Raising a lower bound with many small moment matrices: one C–C σ bond and one C–H σ bond of housane with its C5–H13 bond stretched to 1.20 Å

Housane (C₅H₈, SMILES C1CC2CC12, with its heavy atoms numbered from the left), with its C5–H13 bond stretched from 1.08 to 1.20 Å. Bond lengths in Å: C1–C5 1.52. We keep 4 electrons in 4 delocalized RHF/6-31G orbitals, named by their main parts, and freeze the other 34. Filled in the mean field: 1 = σ(C1–C5) + σ(C5–H13), 2 = σ(C1–C5) − σ(C5–H13). Empty: 3 = σ*(C5–H13) − σ*(C1–C5), 4 = σ*(C5–H13) + σ*(C1–C5).

Let a_p and b_p remove an up and a down electron from orbital p, and E_pq = a_p†a_q + b_p†b_q. Then H = Σ h_pq E_pq + ½ Σ (pq|rs) (E_pq E_rs − δ_qr E_ps) is defined by these rounded integrals, with h_pq = h_qp and (pq|rs) = (qp|rs) = (rs|pq). Any others are set to zero. That can drop small repulsion integrals, apart from their mean field, which we add to h. With that and the rounding, this H is only a model of the active space. Energies are in millihartree.
h11 = −2201, h22 = −1958, h33 = −1323, h44 = −1201, h12 = −5, h13 = −206, h14 = 90, h23 = 92, h24 = 134, h34 = 1
(11|11) = 589, (11|22) = 492, (11|33) = 510, (11|44) = 524, (22|22) = 525, (22|33) = 509, (22|44) = 487, (33|33) = 557, (33|44) = 476, (44|44) = 561
(12|12) = 124, (13|13) = 98, (14|14) = 67, (23|23) = 90, (24|24) = 98, (34|34) = 91
(11|12) = 46, (11|13) = 79, (11|14) = −23, (11|23) = −53, (11|24) = −31, (11|34) = −45, (22|12) = −42, (22|13) = 36, (22|14) = −29, (22|24) = −44, (22|34) = 42, (33|12) = −55, (33|13) = 62, (33|14) = −42, (33|23) = 13, (33|24) = −22, (33|34) = 42, (44|12) = 53, (44|13) = 45, (44|14) = −11, (44|23) = −60, (44|24) = −60, (44|34) = −32
(12|13) = −14, (12|14) = 28, (12|23) = −55, (12|24) = 10, (12|34) = −91, (13|14) = −38, (13|23) = −38, (13|24) = −67, (14|23) = −36, (14|24) = 39, (14|34) = −34, (23|24) = 33, (23|34) = 56, (24|34) = −20

E₀ is the lowest energy of this finite-basis H for 4 electrons with total spin 0. ⟨H⟩ is linear in the moments γ_pq = ⟨E_pq⟩ and Γ(pq|rs) = ⟨E_pq E_rs⟩ − δ_qr γ_ps, the spin-free one- and two-electron reduced density matrices (RDMs). As H is real, we can take the state to be real, with γ_pq = γ_qp and Γ(pq|rs) = Γ(rs|pq) = Γ(qp|sr). Minimizing ⟨H⟩ over all values of the moments that meet a chosen set of necessary conditions is a semidefinite program, and gives a lower bound (the variational 2-RDM method, or bootstrap).

Our operators are the excitations E_pq, the triplet excitations M_pq = √6 b_p†a_q, the singlet pairs S_pq = b_q a_p + b_p a_q, the triplet pairs T_pq = √6 a_q a_p, the hole pairs S† and T†, and c_p = √2 a_p and c†. The square roots only clear fractions. Averaging a state over all directions of its spin leaves γ and Γ unchanged, so we always do so, for trial states too. Then γ and Γ determine the averages of our operators' products. Normal ordering gives
⟨S_pq†S_rs⟩ = Γ(pr|qs) + Γ(ps|qr)
⟨T_pq†T_rs⟩ = Γ(pr|qs) − Γ(ps|qr)
For holes, add 2δ_pq w_rs + 2δ_rs w_pq − δ_ps w_rq − δ_rq w_ps to each Γ(pq|rs), where w = δ − γ.

The N-representability conditions that we impose are:
- Sum rules, two for the number of electrons and one for the total spin: Σ γ_pp = 4, Σ_r Γ(pq|rr) = 3γ_pq and Σ_r Γ(pr|rq) = 0.
- Box bounds: 0 ≤ γ_pp ≤ 2, 0 ≤ Γ(pp|qq) ≤ 4, and any other γ is within ±1 and Γ within ±2.
- ⟨A†A⟩ ≥ 0 for each single operator A above.
- The square O†O has ⟨O†O⟩ ≥ 0 for every real combination O of the operators in a chosen basis, so that their moment matrix ⟨A†B⟩ is positive semidefinite. It has a block for each type of operator, and the constant 1 counts as type E. Complete blocks give the P (S, T), Q (S†, T†) and G (E, M) conditions.

This H is small enough to diagonalize, so we do that first. To make a trial state, we take the main kets of the exact lowest state, and optimize and round their amplitudes. This trial state, which we don't normalize, gives an upper bound. In its kets, pq creates the singlet pair a_p†b_q† + a_q†b_p†, and pp creates a_p†b_p†.
ψ = 200|11 22⟩ − 12|11 33⟩ − 11|11 44⟩ − 11|22 33⟩ − 7|22 44⟩ − 5|12 33⟩ − 5|12 34⟩ − 4|11 34⟩ + 4|12 44⟩ + 4|22 34⟩ + 2|13 24⟩
Its energy is U ≈ −5516.888, and its correlation energy, counted from its first ket, is 33. The orbitals hold 1.98, 1.98, 0.02 and 0.02 electrons. By the gap we mean U minus the lower bound, and by a gain or loss a rise or fall of the lower bound. We also solve with complete blocks beforehand, and use that bound and E₀ to judge our progress and decide when to stop.

We start with these operators in the basis:
Complete blocks: M, S†
The bound is then −5548.3.

Small matrices are cheaper than large ones, so instead of enlarging that basis we now choose small sets of operators of one type, and require each set's own moment matrix to be positive semidefinite. Sets may overlap. A step can start a new set, extend one, or merge two, and its cost is the number of new entries below the diagonal. At each step we look for moves that would rule out the current minimizer, and shortlist them by cheap estimates that use ψ. We try each candidate by solving again, and keep the one that gains most for its cost. Those that we show or work through are picked afterwards: the best of each sort of move, and a random sample of the others. Choices are made before rounding, and ties or very near ties are broken arbitrarily. Gains, losses and computed bounds follow from the rounded gaps, so a very small gain or loss shows as zero. Moments, matrix entries, weights and other diagnostics are each rounded from unrounded values, so they can disagree in the last digits, or show as zero when small. Numbers are computed in floating point unless they are called proved. Proved bounds are rounded outwards, and the windows between them come from the printed numbers, as do percentages. By the minimizer we mean the optimal moments, taken near their analytic centre if they aren't unique.

Steps 1 to 9, showing only what we keep:
step | gap | choice | cost | gain
1 | 31.4 | start {E24, E31} | 1 | 9.8
2 | 21.63 | add E42 to {E24, E31} | 2 | 3.79
3 | 17.84 | start {T13, T23} | 1 | 0.81
4 | 17.03 | add T24 to {T13, T23} | 2 | 1.56
5 | 15.47 | add E14 to {E24, E31, E42} | 3 | 1.58
6 | 13.89 | add E13 to {E14, E24, E31, E42} | 4 | 1.74
7 | 12.15 | start {T14, T23} | 1 | 2.51
8 | 9.64 | add E41 to {E13, E14, E24, E31, E42} | 5 | 2.05
9 | 7.59 | start {E12, E34, E44} | 3 | 0.84

The dual solution is a certificate: it writes ⟨H⟩ as the bound plus nonnegative terms, such as weighted squares. A term's slack is its value in ψ, so the slacks add up to the gap and show where the bound, or ψ, falls short. In a tight certificate, an operator's square can therefore have a large weight only if the operator nearly annihilates ψ. A certificate's split into squares isn't unique, so squares that we quote in different places can come from different splits.

Step 10. The gap is 6.75. We try 18 candidates, and show 6.
Terms with most slack, taking at most one from each block: the square of M34 − 0.65 M43 + 0.47 M21 − 0.4 M33 + … with weight 27 has 2.3; the square of E14 + 0.94 E24 − 0.91 E13 + 0.15 E42 + … with weight 111 has 1.1; the square of E12 − 0.94 E34 + 0.41 E44 with weight 104 has 0.8.
The off-diagonal moments that lower the minimizer's energy most, relative to ψ, are Γ(13|24) = 0.13 (0.09 in ψ; coefficient −134 in ⟨H⟩, counting every term with this moment), Γ(24|24) = −0.132 (−0.108 in ψ; coefficient 98 in ⟨H⟩) and Γ(11|13) = −0.015 (0.000 in ψ; coefficient 158 in ⟨H⟩).
The minimizer has Γ(34|34) = −0.010 (0.008 in ψ; coefficient 91 in ⟨H⟩), Γ(22|22) = 1.97, Γ(23|23) = −0.13, Γ(24|24) = −0.132, Γ(33|33) = 0.021 and Γ(44|44) = 0.016. For O = S44 + 0.9 S33 + 0.1 S22,
⟨O†O⟩ = 2Γ(44|44) + 1.62Γ(33|33) + 0.02Γ(22|22) + 3.6Γ(34|34) + 0.4Γ(24|24) + 0.36Γ(23|23) = 0.032 + 0.034 + 0.039 − 0.036 − 0.053 − 0.047 = −0.031, against 0.029 in ψ.
candidate | a violated O | ⟨O†O⟩ | in ψ | cost | gain
merge {E13, E14, E24, E31, E41, E42} and {E12, E34, E44} | E12 − E34 + 0.9 E24 + 0.4 E44 − 0.06 E31 + 0.06 E42 | −0.0048 | 0.010 | 18 | 0.24
add E24 to {E12, E34, E44} | E12 − 0.9 E34 + 0.4 E44 + 0.17 E24 | −0.00049 | 0.0075 | 3 | 0.04
add E33 to {E12, E34, E44} | E12 − 0.8 E34 + 0.5 E44 − 0.4 E33 | −0.010 | 0.0056 | 3 | 0.74
add T12 to {T13, T23, T24} | T23 + 0.9 T24 − 0.8 T13 − 0.01 T12 | −0.00034 | 0.0027 | 3 | 0.01
add T12 to {T14, T23} | T14 − T23 + 0.01 T12 | −0.00057 | 0.0054 | 2 | 0.01
start {S22, S33, S44} | S44 + 0.9 S33 + 0.1 S22 | −0.031 | 0.029 | 3 | 0.42
We add E33 to {E12, E34, E44}.

Step 11. The gap is 6.01. We try 18 candidates, and show 6.
Slack in each block or other part of the certificate, leaving out any that rounds to zero: E 1.5, M 3.6, S† 0.8, T 0.1.
The minimizer has γ33 = 0.027 (0.021 in ψ) and γ44 = 0.023 (0.015 in ψ). For A = T23†, B = T13† and C = T24†,
⟨A†A⟩ = 6 − 3γ22 − 3γ33 + Γ(22|33) − Γ(23|32) = 0.0389
⟨A†B⟩ = −3γ12 + Γ(12|33) − Γ(13|32) = 0.0195, ⟨B†B⟩ = 6 − 3γ11 − 3γ33 + Γ(11|33) − Γ(13|31) = 0.0192
⟨A†C⟩ = −3γ34 + Γ(22|34) − Γ(23|42) = −0.0290, ⟨B†C⟩ = Γ(12|34) − Γ(14|32) = −0.0001, ⟨C†C⟩ = 6 − 3γ22 − 3γ44 + Γ(22|44) − Γ(24|42) = 0.033
So O = A − 0.9B + 0.8C has ⟨O†O⟩ = −0.0058, against 0.0033 in ψ.
candidate | a violated O | ⟨O†O⟩ | in ψ | cost | gain
merge {T13, T23, T24} and {T14, T23} | T14 + 0.9 T24 − 0.8 T13 | −0.0056 | 0.0033 | 2 | 0.03
add E43 to {E12, E33, E34, E44} | E12 − E34 − 0.5 E43 + 0.3 E44 | −0.0064 | 0.014 | 4 | 0.34
add T14 to {T13, T23, T24} | T14 + 0.9 T24 − 0.8 T13 | −0.0056 | 0.0033 | 3 | 0.03
start {E12, E34, E43} | E34 − 0.9 E12 + 0.5 E43 | −0.0022 | 0.015 | 3 | 0.01
start {S22, S33, S44} | S44 + 0.9 S33 + 0.1 S22 | −0.024 | 0.029 | 3 | 0.31
start {T13†, T23†, T24†} | T23† − 0.9 T13† + 0.8 T24† | −0.0058 | 0.0033 | 3 | 0.03
We start {S22, S33, S44}.

Step 12. The gap is 5.70. We try 18 candidates, and show 5.
The minimizer has Γ(11|34) = 0.019 (0.010 in ψ; coefficient −90 in ⟨H⟩) and Γ(13|41) = −0.014 (−0.006 in ψ; coefficient −76 in ⟨H⟩). For A = T14, B = T13 and C = T24,
⟨A†A⟩ = Γ(11|44) − Γ(14|41) = 0.038
⟨A†B⟩ = Γ(11|34) − Γ(13|41) = 0.0330, ⟨B†B⟩ = Γ(11|33) − Γ(13|31) = 0.027
⟨A†C⟩ = Γ(12|44) − Γ(14|42) = −0.018, ⟨B†C⟩ = Γ(12|34) − Γ(14|32) = −0.005, ⟨C†C⟩ = Γ(22|44) − Γ(24|42) = 0.017
So O = A − 0.9B + 0.6C has ⟨O†O⟩ = −0.010, against 0.0085 in ψ.
candidate | a violated O | ⟨O†O⟩ | in ψ | cost | gain
merge {T13, T23, T24} and {T14, T23} | T14 − 0.9 T13 + 0.6 T24 | −0.010 | 0.0085 | 2 | 0.12
add S11 to {S22, S33, S44} | S33 + S44 + 0.1 S11 + 0.1 S22 | −0.043 | 0.0023 | 3 | 0.95
add S13 to {S22, S33, S44} | S44 + 0.8 S33 − 0.4 S13 + 0.1 S22 | −0.0030 | 0.027 | 3 | 0.05
start {E14, E23} | E14 − 0.9 E23 | −0.0029 | 0.014 | 1 | 0.02
start {T13, T14, T24} | T14 − 0.9 T13 + 0.6 T24 | −0.010 | 0.0085 | 3 | 0.11
We add S11 to {S22, S33, S44}.

Step 13. The gap is 4.75. We try 18 candidates, and show 6.
The minimizer has Γ(11|34) = 0.018 (0.010 in ψ; coefficient −90 in ⟨H⟩) and Γ(13|41) = −0.014 (−0.006 in ψ; coefficient −76 in ⟨H⟩). For A = T13, B = T14 and C = T24,
⟨A†A⟩ = Γ(11|33) − Γ(13|31) = 0.0253
⟨A†B⟩ = Γ(11|34) − Γ(13|41) = 0.0319, ⟨B†B⟩ = Γ(11|44) − Γ(14|41) = 0.0385
⟨A†C⟩ = Γ(12|34) − Γ(14|32) = −0.0083, ⟨B†C⟩ = Γ(12|44) − Γ(14|42) = −0.0173, ⟨C†C⟩ = Γ(22|44) − Γ(24|42) = 0.013
So O = A − B − 0.6C has ⟨O†O⟩ = −0.0061, against 0.010 in ψ.
candidate | a violated O | ⟨O†O⟩ | in ψ | cost | gain
merge {T13, T23, T24} and {T14, T23} | T13 − T14 − 0.6 T24 | −0.0061 | 0.010 | 2 | 0.06
add E23 to {E13, E14, E24, E31, E41, E42} | E14 − 0.9 E23 | −0.0078 | 0.014 | 6 | 0.77
add E21 to {E12, E33, E34, E44} | E12 − 0.8 E34 − 0.4 E33 + 0.4 E44 + 0.2 E21 | −0.00061 | 0.0041 | 4 | 0.05
add S12 to {S11, S22, S33, S44} | S33 + 0.86 S44 + 0.1 S22 + 0.08 S11 − 0.026 S12 | −0.00054 | 0.0012 | 4 | 0.02
add T13 to {T14, T23} | T14 − 0.7 T13 − 0.5 T23 | −0.0037 | 0.015 | 2 | 0.05
start {E14, E23} | E14 − 0.9 E23 | −0.0078 | 0.014 | 1 | 0.11
We add E23 to {E13, E14, E24, E31, E41, E42}.

Step 14. The gap is 3.98. We try 20 candidates, and show 6.
Slack by part: E 1.30, M 1.69, S 0.03, S† 0.72, T 0.24.
The minimizer has γ44 = 0.022 (0.015 in ψ) and γ33 = 0.025 (0.021 in ψ). For A = T14†, B = T23† and C = T34†,
⟨A†A⟩ = 6 − 3γ11 − 3γ44 + Γ(11|44) − Γ(14|41) = 0.0366
⟨A†B⟩ = Γ(12|43) − Γ(13|42) = 0.0377, ⟨B†B⟩ = 6 − 3γ22 − 3γ33 + Γ(22|33) − Γ(23|32) = 0.0388
⟨A†C⟩ = −3γ13 + Γ(13|44) − Γ(14|43) = 0.086, ⟨B†C⟩ = 3γ24 + Γ(23|34) − Γ(24|33) = −0.023, ⟨C†C⟩ = 6 − 3γ33 − 3γ44 + Γ(33|44) − Γ(34|43) = 5.87
So O = A − B − 0.02C has ⟨O†O⟩ = −0.0020, against 0.0072 in ψ.
candidate | a violated O | ⟨O†O⟩ | in ψ | cost | gain
merge {E12, E33, E34, E44} and {E13, E14, E23, E24, E31, E41, E42} | (no short one found with round coefficients and a sizeable violation) | – | – | 28 | 0.39
add E24 to {E12, E33, E34, E44} | E12 − 0.9 E34 + 0.34 E44 − 0.3 E33 + 0.1 E24 | −0.00036 | 0.0047 | 4 | 0.03
add E43 to {E12, E33, E34, E44} | E12 − 0.9 E34 + 0.4 E44 − 0.3 E33 − 0.3 E43 | −0.0018 | 0.0076 | 4 | 0.10
add E21 to {E13, E14, E23, E24, E31, E41, E42} | (no short one found with round coefficients and a sizeable violation) | – | – | 7 | 0.05
add E32 to {E13, E14, E23, E24, E31, E41, E42} | E23 − 0.9 E13 − 0.1 E31 + 0.1 E32 + 0.1 E42 | −0.0064 | 0.0057 | 7 | 0.48
start {T14†, T23†, T34†} | T14† − T23† − 0.02 T34† | −0.0020 | 0.0072 | 3 | 0.04
We add E32 to {E13, E14, E23, E24, E31, E41, E42}.

Step 15. The gap is 3.50. We try 18 candidates, and show 9.
Terms with most slack: the square of M33 − 0.97 M24 + 0.39 M11 − 0.32 M23 + … with weight 31 has 0.7; the square of E12 − 0.97 E34 + 0.37 E44 − 0.27 E33 with weight 111 has 0.6; the square of E13 − E24 − 0.93 E14 − 0.14 E42 + … with weight 131 has 0.6.
candidate | a violated O | ⟨O†O⟩ | in ψ | cost | gain
merge {E12, E33, E34, E44} and {E13, E14, E23, E24, E31, E32, E41, E42} | (no short one found with round coefficients and a sizeable violation) | – | – | 32 | 0.63
merge {T13, T23, T24} and {T14, T23} | T24 − 0.9 T13 + 0.9 T14 | −0.011 | 0.0024 | 2 | 0.30
add E21 to {E12, E33, E34, E44} | E34 − 0.9 E12 − 0.4 E21 − 0.4 E44 + 0.3 E33 | −0.0037 | 0.0056 | 4 | 0.39
add E43 to {E12, E33, E34, E44} | E12 − 0.9 E34 − 0.4 E43 + 0.4 E44 − 0.3 E33 | −0.0053 | 0.010 | 4 | 0.42
add E34 to {E13, E14, E23, E24, E31, E32, E41, E42} | E14 − 0.9 E24 + 0.8 E23 + 0.4 E34 | −0.0035 | 0.0041 | 8 | 0.12
add S13 to {S11, S22, S33, S44} | S44 + 0.9 S33 − 0.4 S13 + 0.1 S22 + 0.08 S11 | −0.0033 | 0.0032 | 4 | 0.07
start {S12, S33, S34} | S34 + 0.3 S33 − 0.1 S12 | −0.0060 | 0.0071 | 3 | 0.11
start {T13, T14, T24} | T24 − 0.9 T13 + 0.9 T14 | −0.011 | 0.0024 | 3 | 0.30
start {T13†, T23†, T24†} | T13† − 0.9 T23† − 0.9 T24† | −0.011 | 0.0024 | 3 | 0.30
We merge {T13, T23, T24} and {T14, T23}.

Step 16. The gap is 3.20. We try 19 candidates, and show 6.
candidate | a violated O | ⟨O†O⟩ | in ψ | cost | gain
merge {E12, E33, E34, E44} and {E13, E14, E23, E24, E31, E32, E41, E42} | (no short one found with round coefficients and a sizeable violation) | – | – | 32 | 0.61
add E43 to {E12, E33, E34, E44} | E12 − 0.9 E34 − 0.4 E43 + 0.4 E44 − 0.3 E33 | −0.0058 | 0.010 | 4 | 0.42
add E34 to {E13, E14, E23, E24, E31, E32, E41, E42} | E23 − 0.5 E24 + 0.3 E34 + 0.05 E32 − 0.03 E41 | −0.0010 | 0.0020 | 8 | 0.03
add E43 to {E13, E14, E23, E24, E31, E32, E41, E42} | E14 − 0.8 E23 − 0.2 E43 − 0.07 E32 + 0.05 E41 | −0.00064 | 0.0012 | 8 | 0.04
add S14 to {S11, S22, S33, S44} | S33 + S44 + 0.5 S14 + 0.12 S22 + 0.09 S11 | −0.0022 | 0.0032 | 4 | 0.04
start {S12, S34, S44} | S34 − 0.4 S44 − 0.1 S12 | −0.012 | 0.0058 | 3 | 0.38
We start {S12, S34, S44}.

Step 17. The gap is 2.815. We try 18 candidates, and show 8.
The minimizer has γ44 = 0.022 (0.015 in ψ) and γ33 = 0.025 (0.021 in ψ). For A = T14†, B = T23† and C = T34†,
⟨A†A⟩ = 6 − 3γ11 − 3γ44 + Γ(11|44) − Γ(14|41) = 0.0359
⟨A†B⟩ = Γ(12|43) − Γ(13|42) = 0.03667, ⟨B†B⟩ = 6 − 3γ22 − 3γ33 + Γ(22|33) − Γ(23|32) = 0.0376
⟨A†C⟩ = −3γ13 + Γ(13|44) − Γ(14|43) = 0.032, ⟨B†C⟩ = 3γ24 + Γ(23|34) − Γ(24|33) = −0.061, ⟨C†C⟩ = 6 − 3γ33 − 3γ44 + Γ(33|44) − Γ(34|43) = 5.87
So O = A − B − 0.02C has ⟨O†O⟩ = −0.0012, against 0.0072 in ψ.
candidate | a violated O | ⟨O†O⟩ | in ψ | cost | gain
merge {S11, S22, S33, S44} and {S12, S34, S44} | S34 + 0.5 S33 − 0.1 S12 + 0.06 S22 | −0.0088 | 0.0013 | 6 | 0.536
add E43 to {E13, E14, E23, E24, E31, E32, E41, E42} | E14 − E23 − 0.3 E43 − 0.07 E32 + 0.05 E41 | −0.0031 | 0.0025 | 8 | 0.088
add S11 to {S12, S34, S44} | S34 − 0.5 S44 − 0.1 S12 − 0.05 S11 | −0.0087 | 0.0019 | 3 | 0.505
add S33 to {S12, S34, S44} | S34 − 0.5 S44 + 0.4 S33 − 0.1 S12 | −0.0057 | 0.0021 | 3 | 0.185
add T12 to {T13, T14, T23, T24} | T24 + 0.9 T14 − 0.8 T13 + 0.02 T12 | −0.0022 | 0.0041 | 4 | 0.069
add T34 to {T13, T14, T23, T24} | T14 − T23 − 0.7 T34 | −0.0052 | 0.0051 | 4 | 0.058
start {T12, T14, T23} | T14 − T23 + 0.02 T12 | −0.0011 | 0.0072 | 3 | 0.024
start {T14†, T23†, T34†} | T14† − T23† − 0.02 T34† | −0.0012 | 0.0072 | 3 | 0.024
We add S11 to {S12, S34, S44}.

Step 18. The gap is 2.310. We try 18 candidates, and show 8.
Slack by part: E 0.85, M 0.66, S 0.10, S† 0.34, T 0.36.
Terms with most slack: the square of E24 − 0.96 E13 + 0.45 E23 + 0.43 E14 + … with weight 153 has 0.42; the square of E12 − 0.82 E34 + 0.32 E44 − 0.29 E33 with weight 101 has 0.41.
The minimizer has Γ(12|43) = 0.021 (0.016 in ψ; coefficient −182 in ⟨H⟩) and Γ(23|34) = −0.006 (0.000 in ψ; coefficient 112 in ⟨H⟩). For A = T23, B = T14 and C = T34,
⟨A†A⟩ = Γ(22|33) − Γ(23|32) = 0.035
⟨A†B⟩ = Γ(12|43) − Γ(13|42) = 0.0360, ⟨B†B⟩ = Γ(11|44) − Γ(14|41) = 0.037
⟨A†C⟩ = Γ(23|34) − Γ(24|33) = −0.0063, ⟨B†C⟩ = Γ(13|44) − Γ(14|43) = 0.0032, ⟨C†C⟩ = Γ(33|44) − Γ(34|43) = 0.009
So O = A − 0.9B + 0.7C has ⟨O†O⟩ = −0.0083, against 0.0051 in ψ.
candidate | a violated O | ⟨O†O⟩ | in ψ | cost | gain
merge {E12, E33, E34, E44} and {E13, E14, E23, E24, E31, E32, E41, E42} | (no short one found with round coefficients and a sizeable violation) | – | – | 32 | 0.125
merge {S11, S22, S33, S44} and {S11, S12, S34, S44} | S34 + 0.9 S33 − 0.12 S12 + 0.08 S22 + 0.03 S11 | −0.00072 | 0.0010 | 4 | 0.031
add E21 to {E12, E33, E34, E44} | E12 − 0.8 E34 − 0.4 E33 + 0.4 E44 + 0.2 E21 | −0.00094 | 0.0041 | 4 | 0.071
add E42 to {E12, E33, E34, E44} | E12 − 0.8 E34 + 0.33 E44 − 0.3 E33 + 0.01 E42 | −0.00010 | 0.0043 | 4 | 0.008
add S34 to {S11, S22, S33, S44} | S33 + 0.7 S44 − 0.3 S34 + 0.09 S11 + 0.09 S22 | −0.00065 | 0.00081 | 4 | 0.018
add T12 to {T13, T14, T23, T24} | T14 − T23 + 0.02 T12 | −0.0013 | 0.0072 | 4 | 0.055
add T34 to {T13, T14, T23, T24} | T23 − 0.9 T14 + 0.7 T34 | −0.0083 | 0.0051 | 4 | 0.083
start {T14, T23, T34} | T23 − 0.9 T14 + 0.7 T34 | −0.0083 | 0.0051 | 3 | 0.069
We start {T14, T23, T34}.

Step 19. The gap is 2.241. We try 18 candidates, and show 5.
candidate | a violated O | ⟨O†O⟩ | in ψ | cost | gain
merge {T13, T14, T23, T24} and {T14, T23, T34} | T24 + 0.8 T23 − 0.7 T13 + 0.4 T34 | −0.0018 | 0.00062 | 2 | 0.014
add E32 to {E12, E33, E34, E44} | E12 − 0.8 E34 + 0.32 E44 − 0.3 E33 − 0.01 E32 | −0.00032 | 0.0043 | 4 | 0.025
add S14 to {S11, S12, S34, S44} | S34 − 0.5 S44 − 0.3 S14 − 0.1 S12 − 0.04 S11 | −0.0011 | 0.0020 | 4 | 0.030
add S23 to {S11, S12, S34, S44} | S34 + 0.6 S23 − 0.5 S44 − 0.1 S12 − 0.04 S11 | −0.0049 | 0.0043 | 4 | 0.075
start {T12, T14, T23} | T14 − T23 + 0.01 T12 | −0.00094 | 0.0054 | 3 | 0.019
We add S23 to {S11, S12, S34, S44}.

Step 20, showing only what we keep:
step | gap | choice | cost | gain
20 | 2.166 | add E21 to {E12, E33, E34, E44} | 4 | 0.066

We stop here to keep the program small. We end with 6 sets and 63 entries, for which the bound is −5518.988 and the gap is 2.100:
set | loss if removed
E13, E14, E23, E24, E31, E32, E41, E42 | 29.1
E12, E21, E33, E34, E44 | 1.38
S11, S22, S33, S44 | 2.68
S11, S12, S23, S34, S44 | 0.740
T13, T14, T23, T24 | 1.48
T14, T23, T34 | 0.067
Merging all the sets of each type would take 109 entries and leave a gap of 1.842.

Completing every block, which gives all of P, Q and G, would leave a gap of 1.251. Adding the T1 and T2 conditions as well, ⟨O†O + OO†⟩ ≥ 0 for every cubic O, would leave 0.458.

The sum-of-squares certificate for the conditions that we chose, rounded to rational numbers and verified in exact arithmetic, proves E₀ ≥ −5518.989. These are some of its main squares:
weight | operator | slack
171 | E23 − 0.55 E14 − 0.39 E13 + 0.27 E24 + … | 0.08
146 | E24 − 0.93 E13 + 0.77 E14 + 0.13 E42 + … | 0.33
111 | E12 − 0.85 E34 + 0.35 E44 − 0.31 E33 + … | 0.42
54 | M13 − 0.36 M24 − 0.33 M23 − 0.17 M11 + … | 0.11
44 | S11† + 0.8 S22† + 0.11 S33† + 0.1 S24† + … | 0.04
39 | S44 + 0.98 S33 + 0.12 S22 + 0.09 S11 | 0.05
Since E23 puts an electron into the nearly full orbital 2, it nearly annihilates ψ, and its square averages to only 0.010 there.
To see why E24 and E42 go together, note that E24|11 44⟩ = E42|11 22⟩. These kets have amplitudes −11 and 200 in ψ, so they cancel in E24 + 0.055 E42. Its square averages to 0.0056 in ψ, against 0.011 for E24 alone.
Since E12 puts an electron into the nearly full orbital 1, it nearly annihilates ψ, and its square averages to only 0.021 there.

With the trial state, we have proved −5518.989 ≤ E₀ ≤ −5516.888, a window of 2.101, or 6.4% of ψ's correlation energy. Our earlier diagonalization gave E₀ ≈ −5517.346, so the lower bound is off by 1.643 and the upper by 0.458.